Two strictly correlated electrons in a triple dot

In continuous three-dimensional space, the density ρ is a sum of normalized Gaussians ∝ exp(−a|r − R|²) with centres R on the z axis: weight 0.25 with a = 1 at z = 0, weight 1.5 with a = 2 at z = 3 and weight 0.25 with a = 1 at z = 5.5. At distance d the two electrons repel with 1/d. V is the least mean repulsion of any plan, a joint distribution of their positions with density ρ.

Bounds on V are rounded outwards (lower ones down, upper ones up). Percentages come from the printed numbers.

Let s be the distance from the z axis. Each electron has ⟨z⟩ = 2.938, a variance of 2.21 in z, and ⟨s²⟩ = 0.625. The mean d² is at most about 4(2.21 + 0.625), which would need a fixed centre of mass. As 1/d is falling and convex in d², V ≥ 0.296, which misses by 29% of V (in percentages, the best upper bound below stands for V). Independent electrons would repel by 0.803 (uncertified).

Putting them on opposite sides of the axis keeps ρ and maximizes d² = (z − z′)² + (s + s′)², which leaves a transport problem in the half-plane of (z, s). On a mesh, a plan that pairs cells gives an upper bound. A bilinear Kantorovich potential with u(r) + u(r′) ≤ 1/d everywhere gives V ≥ ∫ρu. Both allow for the curvature of 1/d, at most 2/d³, inside the cells, and for the density beyond the mesh.
cells | V ≥ | V ≤ | gap/V | time
18×6 | 0.345 | 0.426 | 20% | 0.1 s
30×10 | 0.4013 | 0.4177 | 4.0% | 0.3 s
48×16 | 0.4108 | 0.4157 | 1.2% | 2 s
72×24 | 0.41308 | 0.41488 | 0.43% | 11 s
108×36 | 0.41384 | 0.41458 | 0.18% | 180 s

Moving the dots, with their shapes fixed (72×24 cells):
centres | V ≥ | V ≤
0, 0.75, 1.375 | 0.5456 | 0.5478
0, 1.5, 2.75 | 0.4959 | 0.4979
0, 4.5, 8.25 | 0.3681 | 0.3700

The rest is uncertified, from the finest mesh. For an electron at a given z, the table has the density per unit length, the mean number to its left, its partner's mean position and distance, u on and off the axis, and half the Hartree potential on the axis, which an independent partner would give. Only the potentials' slopes are comparable.
z | per length | number to the left | partner's z | distance | u, s = 0 | u, s = 0.7 | ½v_H
−0.5 | 0.11 | 0.06 | 3.1 | 3.9 | −0.107 | −0.114 | 0.37
0 | 0.14 | 0.13 | 3.3 | 3.5 | −0.068 | −0.077 | 0.41
0.5 | 0.11 | 0.19 | 3.4 | 3.2 | −0.020 | −0.033 | 0.46
1 | 0.05 | 0.23 | 3.4 | 2.8 | 0.041 | 0.021 | 0.51
1.5 | 0.03 | 0.25 | 3.5 | 2.4 | 0.125 | 0.092 | 0.61
2 | 0.16 | 0.28 | 3.6 | 2.0 | 0.245 | 0.186 | 0.81
2.5 | 0.73 | 0.49 | 4.1 | 2.2 | 0.349 | 0.287 | 1.12
3 | 1.20 | 1.00 | 1.7 | 3.0 | 0.389 | 0.336 | 1.29
3.5 | 0.73 | 1.51 | 1.9 | 2.3 | 0.353 | 0.291 | 1.12
4 | 0.18 | 1.72 | 2.4 | 2.0 | 0.253 | 0.192 | 0.83
4.5 | 0.07 | 1.77 | 2.5 | 2.4 | 0.133 | 0.099 | 0.63
5 | 0.11 | 1.81 | 2.6 | 2.8 | 0.048 | 0.027 | 0.53
5.5 | 0.14 | 1.87 | 2.7 | 3.1 | −0.016 | −0.030 | 0.46
6 | 0.11 | 1.94 | 2.8 | 3.4 | −0.067 | −0.077 | 0.40

The plan has a correlation coefficient of −0.21 along the axis and −0.75 across it. Its mean d² is 7.538, against the limit of 11.3, and d has mean 2.627 and spread 0.80. With 1.75 electrons below z = 4.25, both lie on one side of it with probability 0.75; the least possible is 0.75, and independence gives 0.78.